A band-filling lower bound for the infinite-U Hubbard model on the breathing kagome lattice at n = 5/9

Spin-½ electrons move on an infinite two-dimensional lattice with sites A, B and C in each cell, and the operators c are projected so that no site is doubly occupied. Each cell's bonds, with the far end's cell offset in brackets, are of two types:
  α (up triangles): A–B, A–C, B–C, with t = 1
  β (down triangles): B–A(1,0), C–A(0,1), B–C(1,−1), with t = 0.5
Each site has four bonds.

  H = −Σ_bonds t T_ij,

with T_ij = Σ_σ (c†_iσ c_jσ + h.c.) and n_i = n_i↑ + n_i↓. There are n = 5/9 electrons per site, or 5/3 per cell, and e is the ground-state energy per site. How well does Pauli's principle for the projected operators bound e?

Bounds are rounded outwards (lower ones down, upper ones up), and a tiny safety margin can shift even round values. Gaps and percentages come from the printed numbers.

All sites are equivalent, so a ground state averaged over lattice symmetries and spin rotations has ⟨n_iσ⟩ = 5/18. The projected operators obey {c_iσ, c†_jσ} = δ_ij (1 − n_i,−σ), so a level ε of the hopping matrix holds at most 13/18 of an electron of each spin. For any μ,
  e ≥ (5/9)μ + 2 avg f(ε), with f = min(0, τ) and τ = (13/18)(ε − μ),
where avg is the mean over the levels.

At wave vector k the levels solve ε³ − (3.75 + cos k₁ + cos k₂ + cos(k₁ − k₂))ε + 2.25 + 1.5 cos k₁ + 1.5 cos k₂ + 1.5 cos(k₁ − k₂) = 0. Let w sum the products of t over the walks of j steps from A to each site. By j:
    1: 1 on B, C; 0.5 on B(−1,0), C(0,−1). Σw² = 2.5.
    2: 2.5 on A; 1 on B, C; 0.5 on A(−1,0), C(−1,0), B(−1,1), A(0,−1), B(0,−1), A(0,1), C(1,−1), A(1,0); 0.25 on B(−1,0), C(0,−1). Σw² = 10.375.
    3: 4 on B, C; 2.375 on B(−1,0), C(0,−1); 2.25 on A; 0.75 on 10 sites; 0.5 on 6 sites; 0.25 on 6 sites. Σw² = 55.84375.
    4: 10.375 on A; 7 on B, C; 3.8125 on B(−1,0), C(0,−1); 3.625 on 4 sites; 3.375 on 4 sites; 1.75 on A(−1,1), A(1,−1); 1.5 on 4 sites; 1.25 on C(0,1), B(1,0); 0.75 on 4 sites; 0.5 on 4 sites; 0.25 on 16 sites. Σw² = 45483/128.
The moment M_j = avg ε^j is (−1)^j w at the start, and M_2j = Σw². These and longer walks give M_1 = 0, M_2 = 2.5, M_3 = −2.25, M_4 = 10.375, M_5 = −17.8125, M_6 = 55.84375, M_7 ≈ −126.33 and M_8 = 45483/128. Numbers marked ≈ are rounded from exact fractions, which the later steps use.

A site's |t| add up to 3, so x = ε/3 lies in [−1, 1], and any polynomial p(x) ≤ f there gives a bound. It suffices that p ≤ 0 and p ≤ τ, which exact root isolation confirms. The mean of x^j is M_j/3^j, shown rounded where it is long.
  μ = −0.4: τ = (13/18)ε + 13/45, p = −0.996x² + 0.818x − 0.168, and −2/9 + 2(−0.168 − 0.996 × 5/18) gives e ≥ −1.1116.
  μ = −0.2: τ = (13/18)ε + 13/90, p = 0.513x⁴ + 0.101x³ − 1.358x² + 0.91x − 0.167, and −1/9 + 2(−0.167 − 1.358 × 5/18 + 0.101 × (−1/12) + 0.513 × 83/648) gives e ≥ −1.0850.
  μ = −0.2: τ = (13/18)ε + 13/90, p = −1.819x⁶ − 1.012x⁵ + 2.479x⁴ + 0.871x³ − 2.013x² + 0.788x − 0.096, and −1/9 + 2(−0.096 − 2.013 × 5/18 + 0.871 × (−1/12) + 2.479 × 83/648 − 1.012 × (−0.073302) − 1.819 × 0.076603) gives e ≥ −1.0619.
For the last, with each entry rounded from its exact value:
ε | τ | f | p
−3 | −2.022 | −2.022 | −2.096
−2.25 | −1.481 | −1.481 | −1.486
−1.5 | −0.939 | −0.939 | −0.944
−0.75 | −0.397 | −0.397 | −0.422
0 | 0.144 | 0 | −0.096
0.75 | 0.686 | 0 | −0.003
1.5 | 1.228 | 0 | −0.001
2.25 | 1.769 | 0 | −0.049
3 | 2.311 | 0 | −0.802

Upper bounds come from trial states. Uncorrelated sites, filled at random, have energy 0. A Fermi sea with one fixed spin direction on each site (a net spin of 0.28 per site) gives e ≤ −0.6256. Separate strips holding 5/6 of the bonds, in matrix-product states of bond dimension 120, give e ≤ −0.7289. A gap is the distance from a lower bound to −0.7289, relative to the energy 0.7289 gained over the uncorrelated sites.

Higher degrees use longer walks:
highest degree allowed | μ | lower bound | gap | seconds
2 | −0.4 | −1.1116 | 53% | 0.1
4 | −0.2 | −1.0850 | 49% | 0.1
6 | −0.2 | −1.0619 | 46% | 0.1
8 | 0.18 | −1.0331 | 42% | 0.2
12 | 0.21 | −1.0247 | 41% | 0.3
16 | 0.2 | −1.0195 | 40% | 0.6
24 | 0.18 | −1.0169 | 40% | 1

Without the projection, the degree-24 bound on the free band is −1.2395, a gap of 70%. The table's last row closes 44% of that.

Anderson's bound instead spreads one cell of H − μN over equivalent terms of an operator h on the sites A01 B01 C01 A10 C10 A11, numbered from 1, and takes its lowest level over all particle numbers. Sites are named by position, so B10 is site B of cell (1,0). The best weights, at μ = 0.55, round to
  h = −2.46(T_12 + T_23)/2 − 0.49 T_13 − 0.05 T_45 − 0.73 T_25 − 0.68 T_26 − 0.09 T_56 − 0.6(n_1 + n_3)/2 − 0.66 n_2 − 0.19 n_5 − 0.2 n_6.
With 0, 1, 2, … electrons the lowest levels are about 0.00, −2.68, −3.474, −3.519, −3.518, −3.43, −1.65. The proved minimum gives e ≥ [−3.5187 + 0.55 × 5/3]/3 ≥ −0.8674. A separate certificate, not shown, has less rounded coefficients, and its own minimum over all particle numbers gives −0.8672.
Below, n varies, and new upper bounds are from mean-field states.
n | no projection | degree 24 | cluster | upper bound
1/8 | −0.3493 | −0.3476 | −0.3751 | −0.3237
1/4 | −0.6499 | −0.6372 | −0.6768 | −0.5696
1/2 | −1.1441 | −1.0629 | −0.8909 | −0.6623
5/9 | −1.2395 | −1.0169 | −0.8672 | −0.7289
3/4 | −1.4114 | −0.7321 | −0.6641 | −0.3749
7/8 | −1.3818 | −0.3776 | −0.3751 | −0.1874
The cluster beats the degree-24 bound at n = 1/2, 5/9, 3/4 and 7/8.

Result: −0.8672 ≤ e ≤ −0.7289, a gap of 19%. The lower bound comes from the separate certificate for the cluster. The best mean-field energy found, −0.6256, is too high by 0.1033 to 0.2416.